Is there a complete gap above band 1 of a square lattice with plane group p4mm?

An atom in the infinite continuum has H = −∇² + V with

V = −(cos x + cos y) + 0.6 (cos 2x + cos 2y) − 1.5 (cos 2x cos y + cos x cos 2y).

Lengths are in units of a/2π and energies of (2πħ/a)²/2m, for a square of side a. Reciprocal vectors G = (h, j) have integer entries, and |G|² = h² + j². Bound Δ = min E₂(k) − max E₁(k), over the whole Brillouin zone of the primitive cell.

Bounds are rounded outwards (lower ones down, upper ones up), and squared distances are rounded up. Percentages and bounds on Δ come from the printed numbers, unless marked “before rounding” or “by slope”.

Term by term V ≥ −(1×2 + 0.6×2 + 1.5×2) = −6.2, and subdividing the cell proves V ≥ v = −3.81. Treated as separate oscillators (uncertified), the wells give Δ ≈ 1.5.

well at (in units of π) | per primitive cell | V | curvatures κ | quanta √(2κ) | lowest level
(0, 0) | 1 | −3.80 | 6.10, 6.10 | 3.49, 3.49 | −0.31
(0.54, 0.54) | 4 | −1.28 | 1.55, 4.78 | 1.76, 3.09 | 1.15

Symmetry and time reversal leave 1/8 of the zone, a triangle with corners Γ = (0, 0), X = (1/2, 0) and M = (1/2, 1/2), where |k|² ≤ 1/2. Plane waves up to a cutoff give upper bounds. On the rest H(k) ≥ d(G) = (|G| − |k|max)² − 3.81. If every d exceeds 0.5, subtracting Σ V|G⟩⟨G|V/(d − 0.5) over them (Schur) gives a lower matrix, whose levels below 0.5 are lower bounds at every k. Where a coarse search puts the edges, the two matrices give:

G² up to | waves | least d | E₁ at M | E₂ at X
2 | 9 | (√4 − 0.707)² − 3.81 ≈ −2.1 | ≤ −0.68, no lower bound | ≤ 0.40, no lower bound
5 | 21 | (√8 − 0.707)² − 3.81 ≈ 0.7 | [−4.83, −0.94] | [−2.18, 0.21]
13 | 45 | (√16 − 0.707)² − 3.81 ≈ 7.0 | [−1.0319, −1.0250] | [0.1665, 0.1716]
29 | 97 | (√32 − 0.707)² − 3.81 ≈ 20.7 | [−1.02893, −1.02888] | [0.16908, 0.16911]

With 97 waves, the symmetry points and corners show that Δ ≤ 0.17 + 1.03 = 1.2:

k | levels for V = 0 | E₁ | E₂
Γ | 0, 1 (×4) | [−1.06, −1.05] | [0.44, 0.45]
X | 1/4 (×2) | [−1.05, −1.04] | [0.16, 0.17]
M | 1/2 (×4) | [−1.03, −1.02] | [0.28, 0.29]

In between, use that H(k) − |k|² is affine in k. Cut the domain into six cells and freeze the lowest state of each centre. Its energy is at least E₁ and convex in k, so the corners prove E₁ ≤ −1.00:

corners | top Ritz value there
Γ, (1/4, 0), (1/4, 1/4) | −1.02, −1.03, −1.01
(1/4, 0), (3/8, 1/8), (1/4, 1/4) | −1.03, −1.03, −1.02
(1/4, 0), X, (3/8, 1/8) | −1.03, −1.02, −1.03
(1/4, 1/4), X, (1/2, 1/4) | −1.00, −1.00, −1.02
(1/4, 1/4), (1/2, 1/4), (3/8, 3/8) | −1.02, −1.01, −1.02
(3/8, 3/8), (1/2, 1/4), M | −1.02, −1.01, −1.00

For E₂, cut the domain afresh, and in each cell add to the lower matrix a large multiple of the projector on the centre's lowest state. That has rank one, so the least eigenvalue μ is still at most E₂. For any point c, μ − |k − c|² is concave in k, so its least value at the corners bounds the whole cell. With rounded entries this gives E₂ ≥ 0.15:

corners | μ there | c | squared distance to c | least difference
Γ, (1/4, 0), (1/4, 1/4) | 0.44, 0.25, 0.25 | (0.25, 0.12) | 0.08, 0.02, 0.02 | 0.23
(1/4, 0), (3/8, 0), (3/8, 1/8) | 0.25, 0.19, 0.20 | (0.38, 0.02) | 0.02, 0.01, 0.02 | 0.18
(1/4, 0), (3/8, 1/8), (1/4, 1/4) | 0.25, 0.19, 0.26 | (3/8, 1/8) | 0.04, 0, 0.04 | 0.19
(1/4, 1/4), X, (1/2, 1/4) | 0.26, 0.16, 0.20 | (0.5, 0.04) | 0.11, 0.01, 0.05 | 0.15
(1/4, 1/4), (1/2, 1/4), M | 0.24, 0.20, 0.25 | (0.45, 0.28) | 0.05, 0.01, 0.06 | 0.19
(3/8, 0), X, (3/8, 1/8) | 0.19, 0.16, 0.20 | X | 0.02, 0, 0.04 | 0.16

Conversely, E₁ ≥ −1.028924 at M and E₂ ≤ 0.169104 at X, so Δ ≤ 1.198028. The slack is the distance to that, as a share of its size. Now bisect the worst cell repeatedly, each half keeping its parent's bound if that is better. Here the corner values and distances aren't rounded. For comparison, the last column uses only that √(E + 3.81) has slope at most 1 in k, with at least as many cells.

cells | max E₁ ≤ | min E₂ ≥ | Δ ≥ | slack | time | Δ ≥, by slope
1 + 1 | −0.88 | 0.09 | 0.97 | 19% | 7 ms | −1.47
6 + 6 | −1.006 | 0.161 | 1.167 | 2.6% | 56 ms | −0.08
24 + 24 | −1.0264 | 0.1690 | 1.1954 | 0.22% | 0.2 s | 0.60
100 + 24 | −1.028885 | 0.169069 | 1.197954 | 0.0062% | 0.4 s | 0.94

So 1.197954 ≤ Δ ≤ 1.198028, and the gap is complete. Before rounding, the cutoff's uncertainty in the two levels behind the upper bound makes up 81% of this interval. Discarding the cells whose bounds rule them out puts the maximum within 0.034 of M and the minimum within 0.016 of X, up to symmetry, so the gap is indirect. The oscillator estimate is about 1.3 times the gap.

The same proof at other depths gives:

V scaled by | max E₁ | min E₂ | Δ
0.25 | [0.21, 0.22] | [0.31, 0.32] | [0.09, 0.11]
0.5 | [−0.14, −0.13] | [0.30, 0.31] | [0.43, 0.45]
0.75 | [−0.56, −0.55] | [0.25, 0.26] | [0.80, 0.82]
1 | [−1.028924, −1.028885] | [0.169069, 0.169104] | [1.197954, 1.198028]